The order of the low levels of FHe⁹⁺ at R = 0.6 bohr

Two electrons move in the continuum around fixed nuclei: F and He are a distance R apart, where R = 0.6. In atomic units Ĥ = h₁ + h₂ + 1/r₁₂, with h = −∇²/2 − 9/r_F − 2/r_He. Energies omit the nuclear repulsion, 18/0.6 = 30. The point group is C∞v, of whose rotations about the z axis only multiples of 45° are used to sort the states. Levels are numbered 1¹Σ⁺, 2¹Σ⁺, … in each sector. How much of their order can be proved?

Bounds are rounded outwards (lower ones down, upper ones up). Gaps come from the printed numbers.

The states of h below −5.2 are counted by the eigenvalues above 1 of its Birman–Schwinger kernel. Expanding that in 1300 Sturmians, with a bound on the rest, shows that eigenvalue number 15 is at most 0.894, so there are only 14: 6×σ + 3×π + δ. Gaussian orbitals |i⟩ approximate those, and 6×σ + 3×π + δ more allow for correlation. Bounds on their residuals prove h ≥ Σ eᵢ|i⟩⟨i| − 5.2(1 − P), where P projects on all 28. These are the main ones used below, with their radius about the centre of charge, their mean inverse distance from each kind of centre (which shows where they sit) and their e:

orbital | √⟨r²⟩ | ⟨1/r_F⟩ | ⟨1/r_He⟩ | e
1σ | 0.220 | 8.99 | 1.68 | −43.850
2σ | 0.544 | 2.31 | 3.06 | −15.381
1π | 0.579 | 2.34 | 1.46 | −12.945
3σ | 0.710 | 2.33 | 1.06 | −12.210
4σ | 0.93 | 1.45 | 1.79 | −7.495
2π | 1.0 | 1.21 | 1.27 | −6.783
5σ | 1.2 | 1.10 | 1.23 | −6.702
1δ | 1.1 | 1.13 | 0.98 | −6.341

Without repulsion a configuration has its bare energy, the sum of its e. A state with an electron outside P is only known to lie above −43.850 − 5.2 = −49.050, a ceiling on every bound from these orbitals. Bazley's projection restores part of the repulsion: by Cauchy–Schwarz, 1/r₁₂ is at least the operator that is (Q r₁₂ Q)⁻¹ on a set Q of configurations and 0 elsewhere, so that replacement lowers every level. Here Q holds all 784 products, and the true Ĥ in the same space gives upper bounds (9.9 s). Each gap is relative to the level's distance below the one-electron ion at −43.845.

level | leading configuration (uncertified) | its bare energy | lower | upper | gap
1¹Σ⁺ | (1σ)² over 99% | −43.850 − 43.850 = −87.700 | −82.622 | −82.217 | 1.1%
1³Σ⁺ | 1σ 2σ 99% | −43.850 − 15.381 = −59.231 | −57.341 | −57.318 | 0.17%
2¹Σ⁺ | 1σ 2σ 98% | −43.850 − 15.381 = −59.231 | −57.090 | −57.013 | 0.58%
1³Π | 1σ 1π 99% | −43.850 − 12.945 = −56.795 | −54.780 | −54.753 | 0.25%
1¹Π | 1σ 1π 98% | −43.850 − 12.945 = −56.795 | −54.567 | −54.493 | 0.69%
2³Σ⁺ | 1σ 3σ 99% | −43.850 − 12.210 = −56.060 | −54.263 | −54.241 | 0.21%
3¹Σ⁺ | 1σ 3σ 98% | −43.850 − 12.210 = −56.060 | −54.003 | −53.925 | 0.77%
3³Σ⁺ | 1σ 4σ 98% | −43.850 − 7.495 = −51.345 | −50.071 | −50.011 | 0.97%
4¹Σ⁺ | 1σ 4σ 98% | −43.850 − 7.495 = −51.345 | −50.006 | −49.921 | 1.4%
4³Σ⁺ | 1σ 5σ 98% | −43.850 − 6.702 = −50.552 | −49.578 | −49.537 | 0.72%
5¹Σ⁺ | 1σ 5σ 99% | −43.850 − 6.702 = −50.552 | −49.534 | −49.475 | 1.0%
2³Π | 1σ 2π over 99% | −43.850 − 6.783 = −50.633 | −49.519 | −49.453 | 1.2%
2¹Π | 1σ 2π 99% | −43.850 − 6.783 = −50.633 | −49.499 | −49.424 | 1.3%
1³Δ | 1σ 1δ over 99% | −43.850 − 6.341 = −50.191 | −49.142 | −49.072 | 1.3%
1¹Δ | 1σ 1δ over 99% | −43.850 − 6.341 = −50.191 | −49.138 | −49.067 | 1.4%

The same calculation puts every other level at −49.050 or above, so exactly 5·1 + 3·2 + 4·3 + 3·6 = 41 states lie lower, counting each level's spin and spatial degeneracy. The proved order is 1¹Σ⁺ < 1³Σ⁺ < 2¹Σ⁺ < 1³Π < 1¹Π < 2³Σ⁺ < 3¹Σ⁺ < 3³Σ⁺ < 4¹Σ⁺ < 4³Σ⁺ < {5¹Σ⁺, 2³Π, 2¹Π} < {1³Δ, 1¹Δ}, with overlapping enclosures in braces. Repulsion puts 4³Σ⁺ below 2¹Π, although 1σ 5σ starts 0.081 above 1σ 2π.

Separate Temple–Lehmann bounds with correlated Gaussians narrow 1¹Σ⁺ to [−82.2274097, −82.2273867], 1³Σ⁺ to [−57.321139, −57.320152], 2¹Σ⁺ to [−57.01741, −57.01649], 1³Π to [−54.75901, −54.75638] and 3¹Σ⁺ to [−53.9316, −53.9303].

Where one configuration makes up at least half of both a triplet and a singlet of the same symmetry, the best of these enclosures test Hund's rule. The means are those of the pure configuration in each spin:

configuration | levels | ⟨r₁₂⟩ | ⟨1/r₁₂⟩ | singlet − triplet | lower level
1σ 2σ | 1³Σ⁺, 2¹Σ⁺ | 0.603, 0.578 | 1.96, 2.31 | [0.302742, 0.304649] | triplet
1σ 1π | 1³Π, 1¹Π | 0.574, 0.542 | 2.10, 2.43 | [0.18938, 0.26601] | triplet
1σ 3σ | 2³Σ⁺, 3¹Σ⁺ | 0.642, 0.625 | 1.86, 2.25 | [0.3094, 0.3327] | triplet
1σ 4σ | 3³Σ⁺, 4¹Σ⁺ | 0.923, 0.917 | 1.35, 1.45 | [0.005, 0.150] | triplet
1σ 5σ | 4³Σ⁺, 5¹Σ⁺ | 1.21, 1.20 | 1.02, 1.09 | [0.003, 0.103] | triplet
1σ 2π | 2³Π, 2¹Π | 1.01, 1.01 | 1.18, 1.22 | [−0.046, 0.095] | undecided
1σ 1δ | 1³Δ, 1¹Δ | 1.04, 1.04 | 1.13, 1.13 | [−0.066, 0.075] | undecided